Casimir bounds for Fe₅Cu₄ as a 9-site fragment of the square lattice

Sites 1, 2, 3, 4, 7 are Fe³⁺ (s = 5/2); sites 5, 6, 8, 9 are Cu²⁺ (s = 1/2). H = Σ J Sᵢ·Sⱼ over 10 bonds (model values, cm⁻¹):
J = 60 on 2–5, 4–5, 4–8, 7–8
J = −20 on 5–6, 8–9
J = 10 on 1–2, 1–4, 3–4, 3–7
Bound E₀, the lowest of its 124,416 energies, by splitting H into solvable pieces.

Bounds are rounded outwards (lower ones down, upper ones up). Gaps, the slack and its shares come from the printed numbers.

If H is a sum of pieces, E₀ is at least the sum of their lowest eigenvalues. S(A) sums the spins on the sites A, so S(A)² = Σ s(s+1) + 2Σ Sᵢ·Sⱼ. Two such spins of sizes a and b, coupled to c (written a ⊗ b → c), have S(A)·S(B) = [c(c+1) − a(a+1) − b(b+1)]/2. Images are under (1 3)(2 7)(5 8)(6 9).

Minimizing each bond, E₀ ≥ −4×10×(5/2)×(5/2 + 1) − 4×60×(1/2)×(5/2 + 1) − 2×20×(1/2)×(1/2) = −780. That would need S₄·S(1,3,5,8) = −2×8.75 − 2×1.75 = −21, below its minimum −17.5.

A star is a site with some of its neighbours. A linear program shares the couplings among stars:
  10 S₁·S(2,4) ≥ −10×(5/2)×(5 + 1) = −150; likewise S₃·S(4,7)
  60 S₅·S(2,4) ≥ −60×(1/2)×(5 + 1) = −180; likewise S₈·S(4,7)
  −20 S₅·S₆ ≥ −20×(1/2)×(1/2) = −5; likewise S₈·S₉
So E₀ ≥ −2×150 − 2×180 − 2×5 = −670. Bicliques such as S(1,5)·S(2,4) gain nothing.

Any state's mean energy bounds E₀ from above. A collinear state with 2, 4, 7 down satisfies every bond and gives −4×75 − 4×62.5 − 2×5 = −560. In a coupled state Sᵢ acts as gᵢS(A) (projection theorem), with g = 1 at first. Joining A to B adds the energy K times the product S(A)·S(B), where K = Σ J gᵢgⱼ over the bonds between them:
  Align S(1,5) to 3: g = 1/6 for s = 1/2 and 5/6 for s = 5/2.
  Align S(2,4) to 5: g = 1/2.
  Align S(3,6,8,9) to 4: g = 1/8 for s = 1/2 and 5/8 for s = 5/2, inner bonds −20×0.25 = −5.
  S(1,5) with S(2,4), 3 ⊗ 5 → 2: product (6 − 12 − 30)/2 = −18, K = 2×10×(1/2)×(5/6) + 2×60×(1/6)×(1/2) = 55/3, energy −330; g scales by (12 − 18)/6 = −1 and 2.
  S(1,2,4,5) with S₇, 2 ⊗ 5/2 → 9/2: product (24.75 − 6 − 8.75)/2 = 5, K = 0, energy 0; g scales by (6 + 5)/24.75 = 4/9 and 5/9.
  S(1,2,4,5,7) with S(3,6,8,9), 9/2 ⊗ 4 → 1/2: product (0.75 − 24.75 − 20)/2 = −22, K = 10×(4/9)×(5/8) + 60×(1/8)×(4/9) − 20×(−2/27)×(1/8) + 10×(5/9)×(5/8) + 60×(1/8)×(5/9) = 1505/108, energy −16555/54.
So E₀ ≤ −5 − 330 − 16555/54 = −34645/54, with S = 1/2.

method | certified E₀ | relative gap to −658.50
10 bonds | ≥ −780.00 | 18%
+ 23 stars | ≥ −670.00 | 1.7%
+ 2 bicliques | ≥ −670.00 | 1.7%
+ mixtures of S(A)², S(B)², S(A)·S(B) (0.6 s) | ≥ −670.00 | 1.7%
SDP, ⟨O†O⟩ ≥ 0 for O linear in the spins (20 moments, <0.1 s) | ≥ −994.82 | 51%
SDP, O quadratic (296 moments, 0.2 s) | ≥ −659.12 | 0.094%
collinear | ≤ −560.00 | 15%
coupled | ≤ −641.57 | 2.6%
matrix-product state (41 multiplets kept, S = 1/2, 0.6 s) | ≤ −658.50 | 0

Uncertified ⟨Sᵢ·Sⱼ⟩, averaged over images, in the matrix-product state (coupled state in brackets): −7.67 (−7.57) on 1–2, −6.95 (−6.81) on 1–4, −1.52 (−1.51) on 2–5, −1.45 (−1.36) on 4–5, 0.24 (0.23) on 5–6. The last split's slack, −658.5 + 670 = 11.5, divides among its pieces by how far their means in that state (from unrounded correlations) exceed their minima:
piece | mean | minimum | share with images
10 S₁·S(2,4) | −146.19 | −150 | 66%
60 S₅·S(2,4) | −178.26 | −180 | 30%
−20 S₅·S₆ | −4.80 | −5 | 3%
Rounding makes the shares total 99%.